O(6) quantum rotors on the breathing kagome lattice

Each site of the infinite breathing kagome lattice (up and down triangles share corners) has a unit vector n with 6 components, whose squared angular momentum L² has levels l(l + 4). A site has 2 up bonds and 2 down bonds.
H = ½ Σ L_i² − 5 Σ_up n_i·n_j − (5/2) Σ_down n_i·n_j.
Bound the ground-state energy per site, e.

Bounds are rounded outwards (lower ones down, upper ones up). Gaps come from the printed bounds.

Write the coupling as −(15/2)n·γn, where the matrix γ has 1/3 on up bonds and 1/6 on down bonds. Then −1 ≤ γ ≤ 1, and dropping L² gives e ≥ −15/2. Next give each bond the share |γ_ij| of its ends' kinetic energy. Its ground state is rotation invariant, and there it is |γ_ij| times the pendulum L² − 15 cos θ, with cos θ = n_i·n_j, which is tridiagonal on the zonal harmonics C_l, since cos θ C_l = ((l + 4)C_(l+1) + l C_(l−1))/(2l + 4). Its off-diagonal entries are negative, so putting any positive numbers in place of the C_l bounds it by the least ratio of a row's value to its C_l. Successive ratios C_l/C_(l−1) = 0.35, 0.248, 0.186, 0.184, 1, 1, … give at least −5.25. The shares add up to ½ per site, so e ≥ −2.625.

Completing a square gives L_i² ≥ div F_i − F_i² for any tangent field F_i. For a matrix B = b(γ), let F_i be the part of (Bn)_i tangent to the sphere, and s = n_i·(Bn)_i. Then L_i² ≥ 5(B_ii − s) + s² − (Bn)_i², and s² − 5s ≥ −25/4. What is left of H is a quadratic form in unit vectors, which its extreme eigenvalue bounds, so
e ≥ (5/2) tr b − 25/8 − ½ max(b² + 15γ),
with the trace taken per site and the maximum over −1 ≤ γ ≤ 1. Closed walks, with steps u = 1/3 and v = 1/6, give tr γ² = 2u² + 2v² = 5/18, tr γ³ = 2u³ + 2v³ = 1/12, tr γ⁴ = 6u⁴ + 16u²v² + 6v⁴ = 83/648, tr γ⁵ = 10u⁵ + 20u³v² + 20u²v³ + 10v⁵ = 95/1296 and tr γ⁶ = 22u⁶ + 96u⁴v² + 28u³v³ + 96u²v⁴ + 22v⁶ ≈ 0.0766, while tr γ = 0.
b = 3.64 − 2.06γ has tr b = 3.64 and b² + 15γ = 13.2496 + 0.0032γ + 4.2436γ² ≤ 17.497, so e ≥ −2.774.
b = 3.96 − 2.13γ − 0.85γ² has tr b ≈ 3.72389 and b² + 15γ = 15.6816 − 1.8696γ − 2.1951γ² + 3.621γ³ + 0.7225γ⁴ ≤ 15.961, so e ≥ −1.796.
b = 3.96 − 1.95γ − 0.77γ² − 0.4γ³ has tr b ≈ 3.71278 and b² + 15γ = 15.6816 − 0.444γ − 2.2959γ² − 0.165γ³ + 2.1529γ⁴ + 0.616γ⁵ + 0.16γ⁶ ≤ 15.706, so e ≥ −1.697.
The spherical model's b = √(15 − 15γ) has tr b ≥ 3.6661 by Gauss quadrature, so e ≥ −1.460, which is the spin-wave energy less 25/8.

From above, independent rotors with |ψ|² = exp(κ cos θ) have ⟨cos θ⟩ = m(κ) = I₃(κ)/I₂(κ) and energy (5/8)κm − (15/2)m². At κ = 4.9, m = 0.5839 and e ≤ −0.768. The bound from a Jastrow state, |ψ|² = exp(−0.29 × potential energy), is only −0.725. Let |ψ|² be the distribution of the directions of Gaussian vectors, each component with covariance R = (15 + 0.1 − 15γ)^(−1/2), plus 0.013 in every entry. Their correlation ρ ≥ 0.350388 and 0.228291 across bonds gives ⟨n_i·n_j⟩ = (75π/256)ρ ₂F₁(½, ½; 4; ρ²) ≥ 0.325039 and 0.210808. The kinetic energy is ⅛ of the Fisher information under rotations, which forgetting the lengths can't raise. So it is at most (15/4)(R_ii (R⁻¹)_ii − 1) ≤ 1.11912, and e ≤ 1.11912 − 5 × 0.325039 − 5/2 × 0.210808 ≤ −1.033.

The table collects the lower bounds, by the degree of b. Gaps to −1.033 are relative to the best trial state's |e|, 1.033.
method | e ≥ | gap | seconds
single bonds | −2.625 | 154% | –
degree 1 | −2.774 | 169% | 0.005
degree 2 | −1.796 | 74% | 0.009
degree 3 | −1.697 | 64% | 0.009
degree 5 | −1.524 | 48% | 0.02
degree 8 | −1.477 | 43% | 0.1
square root | −1.460 | 41% | 0.1
So −1.460 ≤ e ≤ −1.033. Second-order perturbation theory gives −(25 + 25/4)/30 ≈ −1.042, which isn't excluded. Spin waves give −15/2 + 5/2 × 3.666 ≈ 1.67, above a trial state.

With the coupling scaled, and the better lower bound's gap relative to the size of the upper bound:
factor | e ≥ (bonds) | e ≥ (square root) | e ≤ | state | gap
1/8 | −0.0581 | −0.0204 | −0.0160 | Jastrow | 28%
1/4 | −0.2252 | −0.0845 | −0.0623 | Jastrow | 36%
1/2 | −0.818 | −0.354 | −0.246 | Gaussian | 44%
2 | −7.33 | −5.17 | −4.19 | product | 23%
4 | −18.33 | −14.80 | −13.49 | product | 9.7%
16 | −94.71 | −86.47 | −84.10 | product | 2.8%